Bose–Hubbard model on the triangular bilayer at filling 1

Each site of the infinite triangular bilayer (one layer directly above the other) holds any number of bosons, n = b†b. A site has 6 in-plane bonds and 1 interlayer bond.
H = −Σ_in-plane K_ij − Σ_interlayer K_ij + Σ u_i, with K_ij = b_i†b_j + h.c. and u = 20n(n − 1).
Bound e, the lowest energy per site at mean density ⟨n⟩ = 1.

Bounds and percentage ranges are rounded outwards (lower ends down, upper ends up), and the tail's coefficients down. Gaps and other percentages come from the printed numbers.

Anderson's bound writes H as a sum of overlapping cluster Hamiltonians h, each at least its lowest level. A chemical potential handles the density: replacing u by v = u − 3n shifts e by −3. Each h conserves N = Σ n, so small N can be diagonalized (levels at or near the minimum are rounded down, to certified floors). For the tail of large N, h is bounded by a sum of one-site floors, since ±K_ij ≤ n_i + n_j.
An in-plane bond has h = −K₁₂ + (1/7)(v₁ + v₂). On |1, 1⟩, |2, 0⟩ (symmetrized) it is [−6/7, −2; −2, 34/7]. For N = 0…2 the lowest levels are 0, −1.429, −1.4876. For whole n the floor is (20/7)n² − (30/7)n ≥ 5n − 50/7 on each end, so h ≥ 5N − 100/7, which is at least 0.7142 from N = 3 on.
An interlayer bond has the same h as an in-plane bond.
So e ≥ 3 + 3 × (−1.4876) + 1/2 × (−1.4876) ≥ −2.207.

For the star of bonds around a site, let h be 0.72u − 12.23n at the centre, plus the mean of 0.24u − 1.67n − 3K over its 6 in-plane neighbours, plus 0.04u − 0.28n − 0.5K for its interlayer neighbour. For N = 0…11 the lowest levels are 0, −12.375, −12.988, −13.52, −13.971, −14.338, −14.613, −14.781, −14.8086, −14.105, −13.21, −12.159, and none is below −10.960 from there to N = 15. For whole n the floor is 14.4n² − 30.13n ≥ 2n − 17.73 on the centre, 0.8n² − (947/600)n ≥ 2n − 3.9567 on each of 6 tips and 0.8n² − 1.58n ≥ 2n − 3.96 on one tip, so h ≥ 2N − 45.4302, which is at least −13.4302 from N = 16 on. The stars add up to H with u replaced by u − 14.18n, so e ≥ 14.18 − 14.8086 ≥ −0.629.

Trial states bound e from above. The best Gutzwiller product of one-site states that was found has probabilities P(0), P(1), … ≈ 0.006, 0.988, 0.006, <0.001, … with |⟨b⟩| = 0.18. From its unrounded amplitudes, on-site energy 0.228 and hopping −0.23 give e ≤ −0.002. Products of clusters of 2 sites, holding all the interlayer bonds, give −0.050. Those of 3 sites, holding 1/3 of the in-plane bonds, give −0.107. Those of 4 sites, holding 5/12 of the in-plane bonds, give −0.136. A pair gas starts from n = 1 everywhere, with energy 0. Exciting a bond to (|2, 0⟩ + |0, 2⟩)/√2 costs Δ = 40, with matrix element τ = 2 on in-plane and interlayer bonds. Let ψ be the square root of a distribution that excites disjoint bonds with weight y² each, y = 0.048. As ψ ≥ 0 and no off-diagonal element of H is positive, other hops can be dropped, and a bond that is excited with probability w adds at most w(Δ − 2τ/y). The monomer–dimer recursion gives w ≥ 0.002237. With 3 and 1/2 bonds per site that adds at most −0.339, so e ≤ −0.339.

In the table, a cluster's bonds first have equal weights within a class, each with its share of its ends. Then each u, n and bond gets its own weight. The chemical potential is optimized for every entry. Sectors up to the listed N (lower for a row's smaller clusters) are certified one by one, on symmetric states, which hold the lowest level by Perron–Frobenius. A star's rim is the bonds among its tips. Gaps from the reweighted bounds to −0.339 are relative to T = 0.652, the size of the retained hopping energy in the pair gas.
clusters | sites | N ≤ | states in the largest sector | e ≥ (equal) | e ≥ (reweighted) | gap | seconds
bonds | 2, 2 | 24 | 13 | −2.207 | −2.207 | 287% | 0.2
triangles + interlayer bonds | 3, 2 | 6 | 7 | −1.576 | −1.575 | 190% | 0.09
two triangles on one bond + interlayer bonds | 4, 2 | 8 | 55 | −1.335 | −1.284 | 145% | 0.2
stars | 8 | 17 | 3409 | −0.731 | −0.629 | 44% | 3
stars with their rims | 8 | 17 | 31285 | −0.827 | −0.629 | 44% | 18

Once averaged over the lattice's symmetries, a state has the same ⟨n⟩, ⟨u⟩ and ⟨K⟩ throughout each class, and reweighting exploits that. The optimum of the equally weighted stars has these uncertified averages:
part | averages | its best share of the class's u or K
α: 1 site of degree 7 | ⟨n⟩ = 1.00, ⟨u⟩ = 1.42 | 0.72
β: 6 sites of degree 1 | ⟨n⟩ = 1.00, ⟨u⟩ = 0.57 | 0.24
γ: 1 site of degree 1 | ⟨n⟩ = 1.00, ⟨u⟩ = 0.57 | 0.04
6 in-plane bonds α–β | ⟨K⟩ = 0.49 | 1.00
1 interlayer bond α–γ | ⟨K⟩ = 0.49 | 1.00
After reweighting, ⟨u⟩ = 1.07 on sites, ⟨K⟩ = 0.48 on in-plane bonds and ⟨K⟩ = 0.48 on interlayer bonds. Leaving the weights of n or of u unoptimized gives −0.659 or −0.731. With all weights free, also making equivalent sites agree on every P(n) up to n = 4 adds nothing visible. At the reweighted optimum (−0.629) the 8-site cluster has N = 8. Thus −0.629 ≤ e ≤ −0.339, and the Gutzwiller bound is too high by 51% to 97% of T.

With the hopping scaled by s, using reweighted stars:
s | e ≥ | Gutzwiller e ≤ | its largest |⟨b⟩|
1/4 | −0.025 | 0.000 | 0
1/2 | −0.114 | 0.000 | 0
3/4 | −0.298 | 0.000 | 0
5/4 | −1.165 | −0.340 | 0.57
3/2 | −1.935 | −1.062 | 0.70
2 | −4.048 | −3.118 | 0.81
As e is concave in s, the true hopping energy at s = 1 is at least (−1.935 + 0.339)/0.5 = −3.192 and at most (−0.339 + 0.114)/0.5 = −0.45.